Density-matrix bounds for H₂SiSiH⁻ as the orbital space grows

The model geometry is planar Cs, with these bond lengths in Å: Si1–Si2 2.19; Si1–H1 1.55; Si2–H2 1.52; Si2–H3 1.51. Angles: H2–Si2–Si1 131°, H3–Si2–Si1 125°, H1–Si1–Si2 89°. Dihedral: H2–Si2–Si1–H1 0°. H(M) is the Coulomb Hamiltonian of 10 electrons in the 5 highest filled orbitals of restricted Hartree–Fock/cc-pVDZ and the first M − 5 of their MP2 natural virtual orbitals, with 11 inner orbitals (9 a′, 2 a″) kept full. This finite model is defined by its integrals in double precision, and its lower bounds say nothing about the continuum.

Orbitals (Cs labels; main atomic weights; outer means beyond the valence shells):
1 (a′): σ(Si–Si, Si–H); Si1 3s 29%, Si2 3p 20%, H1 1s 18%
2 (a′): σ(Si2–H2, Si2–H3); Si2 3p 39%, H2 1s 32%
3 (a′): σ(Si1–Si2, Si1–H1); Si1 3p 34%, H1 1s 30%, Si2 3p 20%
4 (a′): on Si1; Si1 3p 59%, Si1 3s 23%
5 (a″): π(Si1–Si2); Si2 3p 59%, Si1 3p 39%
6 (a″): π*(Si1–Si2); Si1 3p 60%, Si2 3p 39%
7 (a′): σ*(Si1–Si2); Si1 3p 46%, Si2 3s 22%
8 (a′): σ*(Si2–H3); Si2 3p 38%, H3 1s 17%, non-valence 30%
9 (a′): σ*(Si1–H1); Si1 3p 26%, H1 1s 19%, Si2 3s 9%, non-valence 28%
10 (a′): partly outer
11 (a″): outer

E(M) is its lowest singlet eigenvalue, in millihartree (mEh) from the Hartree–Fock determinant Φ, at −579.5465 hartree. How tight are the lower bounds at M = 6, 7, 8, 9, 10 and 11, and does a bound for one space hold in the next?

Energy bounds are rounded outwards (lower ones down, upper ones up), and the tabulated MP2, CCSD and CCSD(T) energies towards E. The gaps and percentages that follow come from the printed numbers, and are rounded up where marked ≤.

⟨H⟩ is linear in the one- and two-electron density matrices (the moments), so its minimum under conditions that every state obeys is a lower bound, here certified in interval arithmetic. The minimizing moments are called the optimum. With annihilators a, occupations n = a†a and their total N, ⟨B†B⟩ ≥ 0 for any linear combination B of monomials aa (D), a†a† (Q) or a†a (G). For aaa (T1) or a†aa (T2), the three-electron terms cancel in ⟨B†B + BB†⟩ ≥ 0. The moments are spin-invariant, and obey the sum rules ⟨X(N − 10)⟩ = ⟨XS_z⟩ = 0 for X = 1 or a†a.

The MP2 occupations of orbitals 6 to 11 are 0.046, 0.028, 0.019, 0.017, 0.014, 0.013. Full CI gives the trial states Ψ, which are numerically exact.
M | determinants | totally symmetric singlet functions | distinct moments | E ≤
6 | C(6,5)² = 36 | 13 | 204 | −17.5632
7 | C(7,5)² = 441 | 106 | 365 | −31.9531
8 | C(8,5)² = 3,136 | 616 | 616 | −42.4433
9 | C(9,5)² = 15,876 | 2,744 | 990 | −56.85
10 | C(10,5)² = 63,504 | 9,996 | 1,526 | −69.76
11 | C(11,5)² = 213,444 | 30,744 | 2,041 | −82.76

Lower bounds, each with its gap over the correlation energy −E(M) and its seconds (– was not run):
M | DQ | DQG | DQG+T1 | DQG+T1+T2
6 | −17.5633 (≤ 0.00057%, 0.07) | −17.5633 (≤ 0.00057%, 0.2) | −17.5633 (≤ 0.00057%, 0.3) | −17.5633 (≤ 0.00057%, 0.9)
7 | −82.0 (157%, 0.2) | −34.06 (6.6%, 0.3) | −33.090 (3.6%, 0.6) | −31.9897 (0.11%, 3.6)
8 | −191.9 (352%, 0.4) | −49.92 (18%, 0.7) | −46.07 (8.5%, 1.1) | −42.6384 (0.46%, 9.6)
9 | −322 (466%, 0.9) | −72.32 (27%, 1.6) | −63.21 (11%, 3.7) | –
10 | −737 (956%, 3.2) | −93.8 (34%, 4.1) | −79.56 (14%, 9.9) | –
11 | −800 (867%, 5.6) | −109.6 (32%, 7.6) | −95.12 (15%, 17) | –
At M = 6 there are only two holes, for which Q is exact.

At M = 7 (moments are uncertified), the DQG optimum violates T1, for example on orbitals 1 [σ(Si–Si, Si–H)], 4 [on Si1], 5 [π(Si1–Si2)] and 6 [π*(Si1–Si2)]. Take B₁ = a₆↑a₄↓a₄↑, B₂ = a₆↑a₄↑a₁↓, B₃ = a₆↑a₄↓a₁↑ and B₄ = a₆↑a₅↓a₅↑ (braces are anticommutators).
rounded mean of | Ψ | DQG
{B₁†, B₁} = n₄↑n₄↓n₆↑ + (1−n₄↑)(1−n₄↓)(1−n₆↑) = 1 − n₄↑ − n₄↓ − n₆↑ + n₄↑n₄↓ + n₄↑n₆↑ + n₄↓n₆↑ | 0.03866 | 0.04103
{B₂†, B₂} = n₁↓n₄↑n₆↑ + (1−n₁↓)(1−n₄↑)(1−n₆↑) | 0.03726 | 0.03881
{B₃†, B₃} = n₁↑n₄↓n₆↑ + (1−n₁↑)(1−n₄↓)(1−n₆↑) | 0.03586 | 0.03707
{B₄†, B₄} = n₅↑n₅↓n₆↑ + (1−n₅↑)(1−n₅↓)(1−n₆↑) | 0.00608 | 0.00574
{B₁†, B₂} = −[n₄↑n₆↑ − (1−n₄↑)(1−n₆↑)]a†₄↓a₁↓ = (1 − n₄↑ − n₆↑)a†₄↓a₁↓ | −0.00007 | 0.00040
{B₁†, B₃} = [n₄↓n₆↑ − (1−n₄↓)(1−n₆↑)]a†₄↑a₁↑ = −(1 − n₄↓ − n₆↑)a†₄↑a₁↑ | 0.00026 | −0.00005
{B₁†, B₄} = [n₆↑ + (1−n₆↑)]a†₄↑a†₄↓a₅↓a₅↑ = a†₄↑a†₄↓a₅↓a₅↑ | 0.01193 | 0.01424
{B₂†, B₃} = [n₆↑ + (1−n₆↑)]a†₁↓a†₄↑a₄↓a₁↑ = a†₁↓a†₄↑a₄↓a₁↑ | −0.00088 | −0.00084
{B₂†, B₄} = [n₆↑ + (1−n₆↑)]a†₁↓a†₄↑a₅↓a₅↑ = a†₁↓a†₄↑a₅↓a₅↑ | −0.00490 | −0.00495
{B₃†, B₄} = [n₆↑ + (1−n₆↑)]a†₁↑a†₄↓a₅↓a₅↑ = a†₁↑a†₄↓a₅↓a₅↑ | 0.00490 | 0.00495
For B = 2B₁ − B₂ + B₃ − 6B₄, the last column gives ⟨B†B + BB†⟩ = 4×0.04103 + 0.03881 + 0.03707 + 36×0.00574 − 4×0.00040 − 4×0.00005 − 24×0.01424 + 2×0.00084 − 12×0.00495 − 12×0.00495 = −0.01404, against 0.04580 in Ψ. Alone, this 4×4 block gains next to nothing.

At M = 7, the DQG optimum violates T2, for example on orbitals 4 [on Si1], 5 [π(Si1–Si2)] and 6 [π*(Si1–Si2)]. Take B₁ = a†₄↓a₅↑a₄↑ and B₂ = a†₆↓a₆↑a₅↑.
rounded mean of | Ψ | DQG
{B₁†, B₁} = n₄↑(1−n₄↓)n₅↑ + (1−n₄↑)n₄↓(1−n₅↑) = n₄↓ − n₄↑n₄↓ + n₄↑n₅↑ − n₄↓n₅↑ | 0.0033 | 0.0020
{B₂†, B₂} = n₅↑n₆↑(1−n₆↓) + (1−n₅↑)(1−n₆↑)n₆↓ | 0.0016 | 0.0000
{B₁†, B₂} = −[n₅↑ + (1−n₅↑)]a†₄↑a†₆↓a₆↑a₄↓ = −a†₄↑a†₆↓a₆↑a₄↓ | −0.0012 | −0.0016
In the last column B₂ has a mean square of about zero, which by Cauchy–Schwarz leaves no room for such a cross term. For B = B₁ + B₂, ⟨B†B + BB†⟩ = 0.0020 + 0.0000 − 2×0.0016 = −0.0012, against 0.0025 in Ψ. Alone, this 2×2 block gains next to nothing.

At M = 8, the DQG optimum violates T1, for example on orbitals 4 [on Si1], 6 [π*(Si1–Si2)] and 7 [σ*(Si1–Si2)]. Take B₁ = a₇↑a₆↑a₄↓ and B₂ = a₇↑a₆↓a₄↑.
rounded mean of | Ψ | DQG
{B₁†, B₁} = n₄↓n₆↑n₇↑ + (1−n₄↓)(1−n₆↑)(1−n₇↑) = 1 − n₄↓ − n₆↑ − n₇↑ + n₄↓n₆↑ + n₄↓n₇↑ + n₆↑n₇↑ | 0.0056 | 0.0023
{B₂†, B₂} = n₄↑n₆↓n₇↑ + (1−n₄↑)(1−n₆↓)(1−n₇↑) | 0.0038 | 0.0015
{B₁†, B₂} = [n₇↑ + (1−n₇↑)]a†₄↓a†₆↑a₆↓a₄↑ = a†₄↓a†₆↑a₆↓a₄↑ | 0.0011 | 0.0031
In the last column the cross term's size exceeds the Cauchy–Schwarz limit √(0.0023×0.0015) = 0.0019. For B = B₁ − B₂, ⟨B†B + BB†⟩ = 0.0023 + 0.0015 − 2×0.0031 = −0.0024, against 0.0072 in Ψ. Alone, this 2×2 block gives E ≥ −49.90, closing 0.3% of the gap.

At M = 8, the DQG optimum violates T2, for example on orbitals 3 [σ(Si1–Si2, Si1–H1)], 6 [π*(Si1–Si2)] and 8 [σ*(Si2–H3)]. Take B₁ = a†₆↓a₈↑a₃↓ and B₂ = a†₆↑a₈↑a₃↑.
rounded mean of | Ψ | DQG
{B₁†, B₁} = n₃↓(1−n₆↓)n₈↑ + (1−n₃↓)n₆↓(1−n₈↑) = n₆↓ − n₃↓n₆↓ + n₃↓n₈↑ − n₆↓n₈↑ | 0.0062 | 0.0011
{B₂†, B₂} = n₃↑(1−n₆↑)n₈↑ + (1−n₃↑)n₆↑(1−n₈↑) | 0.0040 | 0.0002
{B₁†, B₂} = −[n₈↑ + (1−n₈↑)]a†₃↓a†₆↑a₆↓a₃↑ = −a†₃↓a†₆↑a₆↓a₃↑ | −0.0008 | −0.0027
In the last column the cross term's size exceeds the Cauchy–Schwarz limit √(0.0011×0.0002) = 0.0005. For B = B₁ + B₂, ⟨B†B + BB†⟩ = 0.0011 + 0.0002 − 2×0.0027 = −0.0041, against 0.0086 in Ψ. Alone, this 2×2 block gives E ≥ −49.88, closing 0.5% of the gap.

The best bounds enclose the fall in E at each step. The last two columns name the first trial state that lies below the smaller space's lower bound.
step | at least | at most | undercuts DQG | undercuts DQ
6 → 7 | −17.5633 − (−31.9531) = 14.3898 | −17.5632 − (−31.9897) = 14.4265 | M = 7 | M = 7
7 → 8 | −31.9897 − (−42.4433) = 10.4536 | −31.9531 − (−42.6384) = 10.6853 | M = 8 | M = 11
8 → 9 | −42.6384 − (−56.85) = 14.2116 | −42.4433 − (−63.21) = 20.7667 | M = 9 | none here
9 → 10 | −63.21 − (−69.76) = 6.55 | −56.85 − (−79.56) = 22.71 | M = 11 | none here
10 → 11 | −79.56 − (−82.76) = 3.2 | −69.76 − (−95.12) = 25.36 | none here | none here
So a bound does not carry over: the best one for M = 6, 7, 8, 9 or 10 is provably false in the next space.

Floating-point approximations, and the side of E(M) on which the bounds put them:
M | MP2 | CCSD | CCSD(T)
6 | −9.6 above | −17.5633 undecided | −17.5633 undecided
7 | −21.0 above | −31.40 above | −31.74 above
8 | −30.3 above | −41.59 above | −42.19 above
9 | −40.6 above | −55.75 above | −56.50 above
10 | −50.7 above | −68.28 above | −69.32 above
11 | −62.4 above | −80.91 above | −82.21 above
With all 35 virtual orbitals, MP2 gives −164.9.